Consistent marginals for the spin-1 XXZ chain with single-ion anisotropy and a field along z

Each site n ∈ ℤ has a spin Sₙ of length 1 (ħ = 1), and

H = Σₙ [SˣₙSˣₙ₊₁ + SʸₙSʸₙ₊₁ + 0.5 SᶻₙSᶻₙ₊₁ + 0.25 (Sᶻₙ)² − 2 Sᶻₙ].

Bound the ground-state energy per site, e, by requiring a cluster's density matrix to look translation invariant.

Gaps and percentages come from the printed, rounded numbers.

On S₁S₂S₃, sharing each term equally among its copies gives

K = (1/2) (Sˣ₁Sˣ₂ + Sʸ₁Sʸ₂ + Sˣ₂Sˣ₃ + Sʸ₂Sʸ₃) + (1/4) (Sᶻ₁Sᶻ₂ + Sᶻ₂Sᶻ₃) + (1/12) [(Sᶻ₁)² + (Sᶻ₂)² + (Sᶻ₃)²] − (2/3) (Sᶻ₁ + Sᶻ₂ + Sᶻ₃),

whose translates add up to H. The lowest sectors of K begin at −1.7725 for total Sᶻ = 1 (6 states), −1.760 for 2 (3) and −1.25 for 3 (1). So e ≥ −1.7725 (bounds are verified and rounded outwards). Averaged over translations, the true state has the same reduced density matrix (marginal) on S₁S₂ and S₂S₃, and minimizing ⟨K⟩ under that condition raises the bound to −1.6780. To see what matters, each row below requires one more operator to have the same mean on all its copies in the cluster. Each was picked for its gain and simplicity, from up to 13 tried at that step.

operator | copies' means in the previous optimal density matrix | e ≥ | part of the full gain so far
Sᶻₙ | 0.54, −0.09, 0.54 | −1.6831 | 95%
(Sᶻₙ)² | 0.45, 0.57, 0.45 | −1.6780 | 100%

The multipliers of these conditions add terms that cancel between translates. Rounded, they give the certificate

K′ = 0.5 (Sˣ₁Sˣ₂ + Sʸ₁Sʸ₂) + 0.5 (Sˣ₂Sˣ₃ + Sʸ₂Sʸ₃) + 0.25 Sᶻ₁Sᶻ₂ + 0.25 Sᶻ₂Sᶻ₃ + 0.02 (Sᶻ₁)² + 0.21 (Sᶻ₂)² + 0.02 (Sᶻ₃)² − 0.44 Sᶻ₁ − 1.12 Sᶻ₂ − 0.44 Sᶻ₃.

On |1, 1, −1⟩, |1, 0, 0⟩, |1, −1, 1⟩, |0, 1, 0⟩, |0, 0, 1⟩, |−1, 1, 1⟩ the matrix is [[−0.87, 0.5, 0, 0, 0, 0], [0.5, −0.42, 0.5, 0.5, 0, 0], [0, 0.5, −0.01, 0, 0.5, 0], [0, 0.5, 0, −0.91, 0.5, 0], [0, 0, 0.5, 0.5, −0.42, 0.5], [0, 0, 0, 0, 0.5, −0.87]]. The lowest sectors of K′ begin at −1.408 for total Sᶻ = 0, −1.67892 for 1 and −1.677 for 2. So e ≥ −1.6790. The last row's −1.6780 uses the multipliers before rounding, in a separate certificate.

On S₁…S₄, equal shares give −1.7526, and equal marginals on S₁S₂S₃ and S₂S₃S₄ give −1.6608.

operator | copies' means in the previous optimal density matrix | e ≥ | part of the full gain so far
(Sₙ·Sₙ₊₁)² | 1.40, 2.37, 1.40 | −1.6668 | 93%
Sᶻₙ | 0.51, 0.40, 0.40, 0.51 | −1.6612 | 99.6%

Rounded, the multipliers of these conditions give

K″ = 0.34 (Sˣ₁Sˣ₂ + Sʸ₁Sʸ₂) + 0.32 (Sˣ₂Sˣ₃ + Sʸ₂Sʸ₃) + 0.34 (Sˣ₃Sˣ₄ + Sʸ₃Sʸ₄) + 0.16 Sᶻ₁Sᶻ₂ + 0.18 Sᶻ₂Sᶻ₃ + 0.16 Sᶻ₃Sᶻ₄ + 0.06 (Sᶻ₁)² + 0.065 (Sᶻ₂)² + 0.065 (Sᶻ₃)² + 0.06 (Sᶻ₄)² − 0.44 Sᶻ₁ − 0.56 Sᶻ₂ − 0.56 Sᶻ₃ − 0.44 Sᶻ₄ − 0.08 (S₁·S₂)² + 0.16 (S₂·S₃)² − 0.08 (S₃·S₄)².

The lowest sectors of K″ begin at −1.659 for total Sᶻ = 1, −1.66112 for 2 and −1.613 for 3. So e ≥ −1.6612. The full −1.6608 uses all the conditions, in a separate certificate.

Matrix-product states of bond dimension χ give e ≤ −1.593 (χ = 2), −1.602 (χ = 4) and −1.604 (χ = 8 to 32). The best product state found has −1.492, so the correlation energy is about 0.112. The table's three lower bounds impose no condition, equal means for the terms of H, and equal marginals. The gap from the third to −1.604 is given relative to the correlation energy.

cluster | states | no condition | terms of H | marginals | gap | time
S₁S₂ | 9 | −1.875 | −1.875 | −1.875 | 242% | 0.3 s
S₁S₂S₃ | 27 | −1.7725 | −1.678 | −1.6780 | 66% | 0.04 s
S₁…S₄ | 81 | −1.7526 | −1.6608 | −1.6608 | 51% | 0.06 s
S₁…S₅ | 243 | −1.709 | −1.635 | −1.632 | 25% | 0.2 s

Hence −1.632 ≤ e ≤ −1.604. The lower bound comes from the marginals on S₁…S₅, by a separate certificate that is not printed. On S₁…S₅, operators outside H close 10% of the gap left at −1.635.

uncertified mean | optimum on 3 spins | on 5 | trial state
SˣₙSˣₙ₊₁ + SʸₙSʸₙ₊₁ | −0.867 | −0.798 | −0.783
SᶻₙSᶻₙ₊₁ | 0.114 | 0.171 | 0.170
(Sᶻₙ)² | 0.581 | 0.596 | 0.598
Sᶻₙ | 0.507 | 0.534 | 0.528

The optimum has entropy 1.00 bits on S₁S₂S₃ but 1.37 on S₁S₂, a drop that no translation-invariant state can have. On S₁…S₅ the drop is 0.48 bits.

With coefficient g on O = Sᶻₙ, equal marginals within S₁…S₅ and freshly optimized trial states with χ ≤ 16 give:

g | e ≥ | e ≤ | product state | gap | ⟨O⟩ at the optimum | in the trial state
−0.5 | −1.163 | −1.124 | −0.917 | 19% | 0.131 | 0.121
−1 | −1.257 | −1.217 | −1.032 | 22% | 0.205 | 0.250
−2 | −1.632 | −1.604 | −1.492 | 25% | 0.534 | 0.528
−3 | −2.301 | −2.277 | −2.260 | 141% | 0.800 | 0.829
−4 | −3.250001 | −3.249999 | −3.250000 | too little correlation energy | 1.000 | 1.000